The Hartree–Fock weight in 1,4-dihydropyrazine, from energy moments

1,4-Dihydropyrazine, C₄H₆N₂, is the planar ring NH–CH–CH–NH–CH–CH, numbered 1 to 6 in that order. The ring atoms lie on a circle in the yz plane, with z pointing from its centre to N1 and numbers increasing from +z towards +y, and outside bonds are radial. Its bonds, and their symmetric copies, are N1–C2 = 1.41, C2–C3 = 1.35, N–H = 1.01 and C–H = 1.09 Å. Ĥ is the Coulomb Hamiltonian of 8 π electrons (36 more are frozen) in 6 orbitals: π₁² π₂² π₃² π₄² of Hartree–Fock (RHF) in cc-pVDZ, and the 2 virtual π combinations closest to the STO-3G space. Its rounded integrals define a finite-basis problem, not the continuum one. Energies are in mEh, with totals counted from E(RHF) = −263.808 Eh. The Fock levels are π₁ −551 (25% each on N1 and N4), π₂ −456 (42% each on N1 and N4), π₃ −362, π₄ −208 (25% each on N1 and N4), π₅ 277 and π₆ 390. Percentages are uncertified weights of orbitals on atoms and, below, of vectors in excitations i → a of the RHF determinant (only the largest are listed).

ψ is the lowest of 33 ¹Ag states (in D₂h), with energy E₀. Bound w = |⟨Φ|ψ⟩|², for the RHF determinant Φ, from its Lanczos coefficients a_k (diagonal) and b_k, which encode its energy moments, and a sharp floor under the second level. Bounds are rounded outwards. Widths are taken from the printed bounds; other table entries, intermediate steps and diagnostics use unrounded values.

As exceptions, (V/D)², the share of the variance and the share of the slack come from the printed numbers.

The second ¹Ag level (55% π₄² → π₅²), rounded down, is β = 315. A verified Cholesky factorization of Ĥ − β plus a rank-one term proves that only ψ lies below it (this step needs the whole matrix, and is not timed below). So w is Φ's whole weight below 315. These are the heaviest excitations in ψ, each with the norm V and mean energy D of its part of ĤΦ, and the first-order weight (V/D)² (all uncertified):
excitation | coupling V | energy D | (V/D)² | weight in ψ
π₃ π₄ → π₅ π₆ | 113 | 953 | 0.014 | 0.024
π₃² → π₅² | 80 | 779 | 0.011 | 0.011
π₄² → π₆² | 70 | 749 | 0.0087 | 0.0077
π₁ π₃ → π₅ π₆ | 82 | 1242 | 0.0044 | 0.0072
π₄² → π₅² | 30 | 501 | 0.0036 | 0.0047

Their V² make up 77% of the variance, b₁² = 202.98². With a₁ = 0, Cantelli's inequality gives w ≥ 315²/(315² + 202.98²) ≈ 0.706. Next, a₂ = 817.45, so the Ritz values are 408.725 ∓ √(408.725² + 202.98²) = −47.63 and 865.08. As E₀ is below the first, averaging (Ĥ − 865.08)² in Φ gives w ≤ (202.98² + 865.08²)/912.71² ≈ 0.948 (Gauss). For the other side, the pivots of the Lanczos matrix minus β start from d₁ = −315, with d₂ = 817.45 − 315 + 202.98²/315 = 633.2. Closing the chain with a* = β + b₂²/d₂ = 315 + 335.82²/633.2 = 493.1 makes β an eigenvalue, with the levels −61, 315 and 1056.6 (Gauss–Radau) and the lowest eigenvector (1, −0.3007, 0.1822). No spectrum with these moments has less weight below β (Chebyshev–Markov–Stieltjes), so w ≥ 1/(1 + 0.3007² + 0.1822²) ≈ 0.889.

Repeating this for 6 steps (0.3 ms to find a_k and b_k), the lowest levels also enclose E₀ (Lehmann, Ritz). The last column uses the uncertified w = 0.93257:
k | a_k | b_k | d_k | a* | E₀ ≥ | E₀ ≤ | w ≥ | w ≤ | width/(1 − w)
1 | 0 | 203 | −315 | 184 | −130.9 | 0 | 0.706 | 1 | 4.4
2 | 817 | 336 | 633 | 493 | −61.1 | −47.6 | 0.889 | 0.948 | 0.87
3 | 1498 | 557 | 1005 | 623 | −53.7 | −51.7 | 0.925 | 0.937 | 0.18
4 | 1602 | 642 | 979 | 736 | −52.70 | −52.34 | 0.9311 | 0.9338 | 0.040
5 | 1374 | 396 | 637 | 561 | −52.547 | −52.502 | 0.93236 | 0.93278 | 0.0062
6 | 1284 | 557 | 723 | 743 | −52.5283 | −52.5197 | 0.932546 | 0.932640 | 0.0014

At k = 3, 63% of the slack is in the lower bound, whose spectrum puts 0.025 at 315. The true second level has 0.0011, and the heaviest excited levels have 0.014 at 530 (27% π₂ → π₆), 0.015 at 645 (29% π₄² → π₆²) and 0.016 at 772 (37% π₃² → π₅²), uncertified. Lowering β to 131 or 21 would leave w ≥ 0.903 or 0.790. Knowing E₀ = −52.53 would give Eckart's w ≥ 315/367.53 ≈ 0.857, and Gordon's w ≤ 1/(1 + (52.53/202.98)²) ≈ 0.938, and then [0.9255, 0.9335] at k = 2, [0.9315, 0.9328] at k = 3 and [0.93238, 0.93261] at k = 4.